Moment hierarchy for the spin-1/2 Heisenberg model on a 1/6-depleted square lattice, J = (1, 1, 1)

Spins 1/2 sit on an infinite square lattice with 1/6 of its sites removed. Its 2D cell has five sites (A1, A2, B1, B2, C), and B1(1,0) is B1 shifted by (1,0) cells. Each cell's eight bonds form three symmetry classes:
class 1, J₁ = 1: A1–B1, A1–B1(1,0), A2–B2, A2–B2(−1,0) (making chains)
class 2, J₂ = 1: A1–B2, A2–B1 (making dimers)
class 3, J₃ = 1: A1–C(0,−1), A2–C (making three-site paths)
H = Σ J Sᵢ·Sⱼ counts each bond once, with ħ = 1. Bound the ground-state energy per site, e.

Bounds and proved ranges are rounded outwards (lower ends down, upper ends up), and a tiny safety margin can shift even round values. Gaps and percentages come from the printed numbers.

Let c₁, c₂, c₃ be the means of ⟨S·S⟩ over each class. Then e = 0.8 c₁ + 0.4 c₂ + 0.4 c₃. Squares give a first bound. Their four-spin terms cancel by S×S = iS, and an unbonded pair is given its extreme S·S.
Let S be A1's spin, and L₁ the sum over B1, B1(1,0), L₂ the spin of B2 and L₃ the spin of C(0,−1). For U = −3S − 0.5 L₁ − 0.5 L₂ − 0.5 L₃ + iS×(L₁ + L₂ + L₃) and V = 1.5 + S·(L₁ + L₂ + L₃),
  0 ≤ U†·U + V² = 9 + 10S·L₁ + 10S·L₂ + 10S·L₃ + L₁² + 2L₁·L₂ + 2L₁·L₃ + L₂² + 2L₂·L₃ + L₃².
On average S·L₁ = 2c₁, S·L₂ = c₂, S·L₃ = c₃, L₁² ≤ 2, L₁·L₂ ≤ 0.5, L₁·L₃ ≤ 0.5, L₂² = 0.75, L₂·L₃ ≤ 0.25 and L₃² = 0.75, so 20c₁ + 10c₂ + 10c₃ ≥ −15.
Multiplying by 0.04 gives e ≥ −0.6000.

Any state bounds e from above. These repeat a unit along the given cell vectors, perhaps with commuting or disjoint gates on top, so that interval arithmetic can evaluate them on the infinite lattice.
optimized unit | repeated by | e ≤
five unentangled spins | (1,0) (0,1) | −0.4 + 10⁻⁶
five spins with 8 commuting gates exp(−iθSᶻSᶻ), one a bond, in local axes | (1,0) (0,1) | −0.5359
one 15-site cluster | (2,1) (1,−1) | −0.5265
one 15-site cluster joined by three 4-site and one 3-site gate | (2,1) (1,−1) | −0.5561

The matrix ⟨P†Q⟩ over any list of operators is positive semidefinite in every state. A ground state averaged over symmetries keeps its energy, so entries can be equated under translations and 4 point operations, and many vanish or coincide by spin symmetries and time reversal. Optimizing over the remaining entries, or moments, is a semidefinite program, whose dual certificate is verified in interval arithmetic. Lists are centred on A1, B1 and C, with 1 included, and reach is the sum of an operator's sites' distances from the centre, in bonds. For example, with A1, B1, B2 as sites 0 to 2, the matrix's real part, summed over components, includes
P \ Q | S₀ | S₁ | S₂ | iS₀×S₁ | iS₀×S₂
S₀ | 3/4 | c₁ | c₂ | −c₁ | −c₂
S₁ | c₁ | 3/4 | ⟨S₁·S₂⟩ | c₁ | 0
S₂ | c₂ | ⟨S₁·S₂⟩ | 3/4 | 0 | c₂
iS₀×S₁ | −c₁ | c₁ | 0 | 3/8 − (1/2)c₁ | (1/2)⟨S₁·S₂⟩
iS₀×S₂ | −c₂ | 0 | c₂ | (1/2)⟨S₁·S₂⟩ | 3/8 − (1/2)c₂

rung | operators added (how many at each centre) | moments | e ≥ | relative gap to −0.5561 | uncertified c₁, c₂, c₃ | seconds
1 | Sᵢ to reach 1 (5+4+3) | 10 | −1.2001 | 116% | −0.75, −0.75, −0.75 | <0.1
2 | Sᵢ to reach 4 (31+34+31) | 99 | −1.2001 | 116% | −0.75, −0.75, −0.75 | <0.1
3 | Sᵢ·Sⱼ on bonds to reach 7 (40+40+40) | 260 | −0.8001 | 44% | −0.50, −0.50, −0.50 | 0.1
4 | Sᵢ×Sⱼ on bonds to reach 5 (24+21+20) | 429 | −0.5991 | 7.7% | −0.36, −0.37, −0.41 | 0.3
5 | rank-2 SᵢSⱼ on bonds to reach 5 (24+21+20) | 429 | −0.5991 | 7.7% | −0.36, −0.37, −0.41 | 0.2
6 | products of spins two steps apart to reach 2 (33+30+21) | 855 | −0.5806 | 4.4% | −0.35, −0.36, −0.38 | 0.7
7 | three-spin products to reach 4 (60+56+28) | 1367 | −0.5740 | 3.2% | −0.35, −0.37, −0.38 | 2
8 | Sᵢ to reach 5 (50+47+43); Sᵢ×Sⱼ on bonds to reach 11 (91+92+88); rank-2 SᵢSⱼ on bonds to reach 7 (40+40+40); products of spins two steps apart to reach 4 (87+84+63); three-spin products to reach 5 (72+92+52) | 4315 | −0.5706 | 2.6% | −0.34, −0.37, −0.37 | 38
Rank 2 is the symmetric traceless part of the tensor product, and pairs two steps apart get all three products. Three-spin products live on connected triples, as Sᵢ(Sⱼ·Sₖ) and Sᵢ·(Sⱼ×Sₖ). The levels of a three-arm star require 2c₁ + c₂ ≥ −1.25, but rungs 1, 2 and 3 have −2.25, −2.25 and −1.50. Rung 4 has −1.09.

Starting from rung 7's −0.5740, each group of operators is either dropped or extended by one shell, and the extensions' gains were used to choose rung 8:
operators | e ≥ if dropped | next reach (how many) | moments | e ≥ if extended
Sᵢ | −0.5787 | 5 (50+47+43) | 1676 | −0.5739
Sᵢ·Sⱼ on bonds | −0.5741 | 9 (64+65+56) | 1576 | −0.5739
Sᵢ×Sⱼ on bonds | −0.5828 | 7 (40+40+40) | 1691 | −0.5722
rank-2 SᵢSⱼ on bonds | −0.5740 | 7 (40+40+40) | 1691 | −0.5740
products of spins two steps apart | −0.5756 | 4 (87+84+63) | 2012 | −0.5728
three-spin products | −0.5806 | 5 (72+92+52) | 2055 | −0.5729
Dropping Sᵢ×Sⱼ on bonds costs most, 0.0088 or 49% of that rung's gap. Of the extensions that were run, that of Sᵢ×Sⱼ on bonds gains most, 0.0018 or 10% of that rung's gap. Adding Sᵢ·Sⱼ on bonds gained 0.4 at first, but only 0.0001 of that is lost by dropping them now.

Rung 8 raises the −0.6000 worked out above to −0.5706, with a separate certificate that isn't printed. So −0.5706 ≤ e ≤ −0.5561, which is 0.1561 to 0.1706 below the unentangled state's −0.4. Quantum Monte Carlo on 800 sites at temperature 1/40 gives an uncertified −0.5598 ± 0.0001, 74% of the way from the lower bound to the upper. Minimizing and maximizing a mean under rung 7 and e ≤ −0.5561 bounds it too.
symmetry-averaged mean | rung 8, uncertified | best trial state | proved range
c₁ | −0.344 | −0.334 | −0.408 to −0.263
c₂ | −0.366 | −0.363 | −0.500 to −0.221
c₃ | −0.372 | −0.360 | −0.458 to −0.247
S·S on A1–A2 (2 steps) | 0.197 | not run | 0.102 to 0.238
S·S on A1–A1(1,0) (2 steps) | 0.165 | not run | 0.040 to 0.230
S·S on A1–C (3 steps) | −0.177 | not run | −0.291 to −0.017
S·S on A1–B2(1,0) (3 steps) | −0.171 | not run | not run
S·S on A1–A2(1,−1) (4 steps) | 0.133 | not run | not run

At other values of the spin S, rung 7 and a state with commuting gates, its repeating unit and angles chosen afresh for each row, give these bounds, beside the rung's uncertified means, all divided by S²:
S | e/S² ≥ | e/S² ≤ | relative gap | c₁ | c₂ | c₃ | S·S on A1–A2
1 | −1.9363 | −1.8552 | 4.4% | −1.19 | −1.21 | −1.25 | 0.88
3/2 | −1.8186 | −1.7664 | 3.0% | −1.12 | −1.14 | −1.16 | 0.91
2 | −1.7616 | −1.7234 | 2.2% | −1.09 | −1.10 | −1.12 | 0.94
5/2 | −1.7281 | −1.6980 | 1.8% | −1.07 | −1.08 | −1.09 | 0.95
3 | −1.7061 | −1.6813 | 1.5% | −1.06 | −1.07 | −1.08 | 0.96